The first electron miniband of an InAs/InP superlattice with six layers in 29.5 nm

At zero in-plane momentum, an electron's envelope u(z) has H = −(d/dz) p (d/dz) + V, with p = (38.1/m) meV nm² for a relative mass m. These model layers repeat without end:

layer | material | d (nm) | V (meV) | m
1 | InP | 3.5 | 600 | 0.08
2 | InAs | 8 | 0 | 0.023
3 | InP | 3 | 600 | 0.08
4 | InAs | 6 | 0 | 0.023
5 | InP | 3 | 600 | 0.08
6 | InAs | 6 | 0 | 0.023

Enclose miniband 1 for all Bloch vectors, in meV.

All bounds are rounded outwards (lower ones down, upper ones up). Widths, gaps and percentages come from the printed bounds.

A free (Neumann) cut lets u jump, so it can only lower the levels. A hard (Dirichlet) one forces u = 0, and can only raise them. Neither leaves any dependence on the Bloch vector. Cutting all six interfaces leaves boxes with levels V + p(jπ/d)², from j = 0 if free and j = 1 if hard. Here p ≈ 476.3, 1656.5, 476.3, 1656.5, 476.3, 1656.5 and pπ²/d² ≈ 383.7, 255.5, 522.3, 454.1, 522.3, 454.1. Rounded outwards, the free levels start 0, 0 and the hard ones 256, 455.

Cutting through the middles of layers 1, 3 and 5 leaves three wells.

between layers | lowest free levels ≥ | lowest hard levels ≤
1 and 3 | 82.975, 372.465 | 91.016, 417.081
3 and 5 | 114.149 | 130.969
5 and 1 | 115.681 | 129.175

Sorted, these put miniband 1 in [82.975, 91.016] and miniband 2 above 114.149, which proves a gap between them.

Each level is certified by a count. A layer's solution with end values u and w gives ⟨H − E⟩ = a(u² + w²) − 2buw, where q = √(|E − V|/p), a = pq cot qd and b = pq/sin qd (hyperbolic if E < V). Adding these forms gives an exact Schur complement, a cyclic matrix in which neighbouring interfaces couple by −b (the last by +b if u is antiperiodic). So the levels below E number Σ ⌊qd/π⌋, over layers with E > V, plus that matrix's negative pivots (Wittrick–Williams).

By Floquet theory the bottom of miniband 1 is the first periodic level. At E = 86.539, with p and q unrounded in the later columns:

layer | E − V | q | qd | a | b
1 | −513.461 | 1.0383 | 3.634 | 495.1957 | 26.1341
2 | 86.539 | 0.2286 | 1.829 | −99.7950 | 391.5517
3 | −513.461 | 1.0383 | 3.115 | 496.4573 | 43.9776
4 | 86.539 | 0.2286 | 1.371 | 76.5192 | 386.2757
5 | −513.461 | 1.0383 | 3.115 | 496.4573 | 43.9776
6 | 86.539 | 0.2286 | 1.371 | 76.5192 | 386.2757

From the interface before layer 1, the diagonal is 571.7149, 395.4007, 396.6623, 572.9765, 572.9765, 572.9765 and the corner entry −386.2757. These rounded entries have pivots 572, 394, 7.7, 323, 112, 2.8, of the same signs as the exact ones, so the count is 0 + 0 = 0 and the bottom is above 86.539.

The top of miniband 1 is the first antiperiodic level. At E = 86.595:

layer | E − V | q | qd | a | b
1 | −513.405 | 1.0383 | 3.634 | 495.1690 | 26.1379
2 | 86.595 | 0.2286 | 1.829 | −100.0669 | 391.7396
3 | −513.405 | 1.0383 | 3.115 | 496.4309 | 43.9827
4 | 86.595 | 0.2286 | 1.372 | 76.3691 | 386.3661
5 | −513.405 | 1.0383 | 3.115 | 496.4309 | 43.9827
6 | 86.595 | 0.2286 | 1.372 | 76.3691 | 386.3661

From the interface before layer 1, the diagonal is 571.5381, 395.1021, 396.3640, 572.8000, 572.8000, 572.8000 and the corner entry 386.3661. These rounded entries have pivots 572, 394, 6.8, 287, 53.5, −3.0, of the same signs as the exact ones, so the count is 0 + 1 = 1 and the top is below 86.595.

Bisecting on the same count gives the levels for each choice of cut:

cut at | bottom ≥ | top ≤ | excess over the last row's width | time
every interface | 0 | 256 | 4.7×10⁵% | –
every barrier | 82.975 | 91.016 | 1.5×10⁴% | 0.2 s
middle of layer 1 only | 85.18 | 88.15 | 5310% | 90 ms on average
middle of layer 2 only | 86.4 | 118.1 | 5.8×10⁴% | –
middle of layer 3 only | 84.32 | 89.35 | 9062% | –
middle of layer 4 only | 86.332 | 86.811 | 772% | –
middle of layer 5 only | 86.5360 | 86.5985 | 14% | –
middle of layer 6 only | 86.481 | 86.655 | 217% | –
no cut | 86.5398 | 86.5947 | – | 78 ms

The free cut in layer 3 loses about 2.2 at the bottom. Adding γu² just after it and subtracting γu² just before it changes nothing in the uncut crystal, but makes the bound 85.7532 at γ = −200, 86.5386 at γ = −400 and −738.1628 at γ = −800 meV nm. These γ are chosen from the uncut crystal's edge state, as about half, once and twice its p(du/dz)/u ≈ −402 there.

With no cut, the bottom is also at most 86.5399 and the top at least 86.5946, so the width lies in [0.0547, 0.0549]. Miniband 2 starts in [118.0535, 118.0536], so the gap above lies in [31.4588, 31.4590].